Projected repulsion in Se²⁶⁺ at spin 1 or more

In atomic units and in the continuum, eight electrons around a fixed charge 34 have H = Σ (pᵢ²/2 − 34/rᵢ) + Σ 1/rᵢⱼ, with 28 pairs. Bound the lowest energy E with 5 spins up and 3 down.

Final and intermediate bounds are rounded outwards (lower ones down, upper ones up). Gaps come from the printed bounds.

1. Bare shells. Without repulsion, E ≥ −578·(2 + 6/4) = −2023, and the next bare level is 1445/18 higher.

2. One projection. By convexity and Σ rᵢⱼ² ≤ 8Σ rᵢ², the repulsion V is at least 28^(3/2)/√(8Σ rᵢ²). For nuclear charge Z, Z²⟨r²⟩ is 3, 42 and 30 in 1s, 2s and 2p, so the bare ground states have Z²⟨Σ rᵢ²⟩ ≤ 2·3 + 2·42 + 4·30 = 210. By Cauchy–Schwarz, V is at least their projector times a credit of 1/max⟨1/V⟩ (Bazley), which lifts them and leaves the next level in place. The credit is at least 34·28^(3/2)/√(8·210) ≥ 122.9, so E ≥ −2023 + min(122.9, 1445/18) = −34969/18 ≥ −1942.8.

3. Projections pair by pair. By Cauchy–Schwarz, 1/r₁₂ is at least the inverse of r₁₂'s matrix on the pair states with n ≤ 2, and zero on the rest. In each block of spin, angular momentum and parity, the elements of Zr₁₂ between the configurations named are at most, in magnitude,
¹S (1s², 1s2s, 2s², 2p²): [2.19, 0.64, 0.05, 0.24; 0.64, 6.18, 0.28, 0.84; 0.05, 0.28, 8.47, 1.89; 0.24, 0.84, 1.89, 6.84]
¹Pᵒ (1s2p, 2s2p): [5.11, 0.12; 0.12, 6.73]
¹Dᵉ (2p²): [7.07]
³S (1s2s): [6.27]
³Pᵉ (2p²): [7.22]
³Pᵒ (1s2p, 2s2p): [5.39, 0.57; 0.57, 8.91]
Each matrix is below the diagonal of its row sums, whose largest values are 3.12 for 1s², 7.94 for 1s2s, 5.96 for 1s2p, 10.69 for 2s², 9.48 for 2s2p and 9.81 for 2p². Inverting, each such pair repels by at least Z over that number.

4. Occupation numbers. The pairs repel by at least 10.89 (1s²), 4.282 (1s2s), 5.704 (1s2p), 3.180 (2s²), 3.586 (2s2p) and 3.465 (2p²). Any electron outside n ≤ 2 has at least −578/9 and is given no repulsion. So H is at least a function of the 1s, 2s and 2p occupations, and E is at least its minimum over those that the spins allow. The four lowest of the 57 choices are
1s² 2s² 2p⁴: −2·578 − 6·(289/2) + 10.89 + 4·4.282 + 8·5.704 + 3.180 + 8·3.586 + 6·3.465 ≥ −1896.7
1s² 2s¹ 2p⁵: −2·578 − 6·(289/2) + 10.89 + 2·4.282 + 10·5.704 + 5·3.586 + 10·3.465 ≥ −1894.0
1s² 2s² 2p³ with 1 at n ≥ 3: −2·578 − 5·(289/2) − 578/9 + 10.89 + 4·4.282 + 6·5.704 + 3.180 + 6·3.586 + 3·3.465 ≥ −1845.4
1s² 2s¹ 2p⁴ with 1 at n ≥ 3: −2·578 − 5·(289/2) − 578/9 + 10.89 + 2·4.282 + 8·5.704 + 4·3.586 + 6·3.465 ≥ −1842.6
So E ≥ −1896.7.

5. A determinant's repulsion. Fill 1s 2s 2p₁ 2p₀ 2p₋₁ with spin up and 1s 2s 2p₁ with spin down, all hydrogenic with charge ζ. In Slater integrals, ⟨V⟩ is
F⁰(1s,1s) + 8F⁰(1s,2p) + 4F⁰(1s,2s) + 6F⁰(2p,2p) + 8F⁰(2p,2s) + F⁰(2s,2s) − 0.6F²(2p,2p) − 2G⁰(1s,2s) − (4/3)G¹(1s,2p) − (4/3)G¹(2p,2s),
or ζ times 5/8 + 8·(59/243) + 4·(17/81) + 6·(93/512) + 8·(83/512) + 77/512 − 0.6·(45/512) − 2·(16/729) − (4/3)(112/2187) − (4/3)(45/512) ≤ 5.66191.

6. The upper bound. ⟨H⟩ ≤ (7/4)ζ² − 113.33809ζ, and ζ ≈ 32.38 gives E ≤ −113.33809²/7 ≤ −1835.0.

Result: −1896.7 ≤ E ≤ −1835.0. Relative to the trial energy's rise above step 1, 188, the gaps are 57.3% (one projection) and 32.8% (pair projections).

Second case. Projected repulsion in Tc³⁵⁺ at spin 1 or more. Eight electrons around a fixed charge 43 have H = Σ (pᵢ²/2 − 43/rᵢ) + Σ 1/rᵢⱼ, with 28 pairs.

1. Bare shells. Without repulsion, E ≥ −(1849/2)·(2 + 6/4) = −12943/4 ≥ −3235.8, and the next bare level is 9245/72 higher.

2. One projection. The credit is at least 43·28^(3/2)/√(8·210) ≥ 155.4, so E ≥ −12943/4 + min(155.4, 9245/72) = −223729/72 ≥ −3107.4.

3. Projections pair by pair. As in the last case.

4. Occupation numbers. The pairs repel by at least 13.78 (1s²), 5.415 (1s2s), 7.214 (1s2p), 4.022 (2s²), 4.535 (2s2p) and 4.383 (2p²). Any electron outside n ≤ 2 has at least −1849/18 and is given no repulsion. The four lowest of the 57 choices are
1s² 2s² 2p⁴: −2·(1849/2) − 6·(1849/8) + 13.78 + 4·5.415 + 8·7.214 + 4.022 + 8·4.535 + 6·4.383 ≥ −3076.0
1s² 2s¹ 2p⁵: −2·(1849/2) − 6·(1849/8) + 13.78 + 2·5.415 + 10·7.214 + 5·4.535 + 10·4.383 ≥ −3072.5
1s² 2s² 2p³ with 1 at n ≥ 3: −2·(1849/2) − 5·(1849/8) − 1849/18 + 13.78 + 4·5.415 + 6·7.214 + 4.022 + 6·4.535 + 3·4.383 ≥ −2984.3
1s² 2s¹ 2p⁴ with 1 at n ≥ 3: −2·(1849/2) − 5·(1849/8) − 1849/18 + 13.78 + 2·5.415 + 8·7.214 + 4·4.535 + 6·4.383 ≥ −2980.6
So E ≥ −3076.0.

5. A determinant's repulsion. As in the last case.

6. The upper bound. ⟨H⟩ ≤ (7/4)ζ² − 144.83809ζ, and ζ ≈ 41.38 gives E ≤ −144.83809²/7 ≤ −2996.8.

Result: −3076.0 ≤ E ≤ −2996.8. Relative to the trial energy's rise above step 1, 239, the gaps are 46.3% (one projection) and 33.1% (pair projections).

Third case. Projected repulsion in Sb⁴³⁺ at spin 1 or more. Eight electrons around a fixed charge 51 have H = Σ (pᵢ²/2 − 51/rᵢ) + Σ 1/rᵢⱼ, with 28 pairs.

1. Bare shells. Without repulsion, E ≥ −(2601/2)·(2 + 6/4) = −18207/4 ≥ −4551.8, and the next bare level is 1445/8 higher.

2. One projection. The credit is at least 51·28^(3/2)/√(8·210) ≥ 184.3, so E ≥ −18207/4 + min(184.3, 1445/8) = −34969/8 ≥ −4371.2.

3. Projections pair by pair. As in the last case.

4. Occupation numbers. The pairs repel by at least 16.34 (1s²), 6.423 (1s2s), 8.557 (1s2p), 4.770 (2s²), 5.379 (2s2p) and 5.198 (2p²). Any electron outside n ≤ 2 has at least −289/2 and is given no repulsion. The four lowest of the 57 choices are
1s² 2s² 2p⁴: −2·(2601/2) − 6·(2601/8) + 16.34 + 4·6.423 + 8·8.557 + 4.770 + 8·5.379 + 6·5.198 ≥ −4362.3
1s² 2s¹ 2p⁵: −2·(2601/2) − 6·(2601/8) + 16.34 + 2·6.423 + 10·8.557 + 5·5.379 + 10·5.198 ≥ −4358.2
1s² 2s² 2p³ with 1 at n ≥ 3: −2·(2601/2) − 5·(2601/8) − 289/2 + 16.34 + 4·6.423 + 6·8.557 + 4.770 + 6·5.379 + 3·5.198 ≥ −4225.2
1s² 2s¹ 2p⁴ with 1 at n ≥ 3: −2·(2601/2) − 5·(2601/8) − 289/2 + 16.34 + 2·6.423 + 8·8.557 + 4·5.379 + 6·5.198 ≥ −4220.8
So E ≥ −4362.3.

5. A determinant's repulsion. As in the last case.

6. The upper bound. ⟨H⟩ ≤ (7/4)ζ² − 172.83809ζ, and ζ ≈ 49.38 gives E ≤ −172.83809²/7 ≤ −4267.5.

Result: −4362.3 ≤ E ≤ −4267.5. Relative to the trial energy's rise above step 1, 284.3, the gaps are 36.5% (one projection) and 33.3% (pair projections).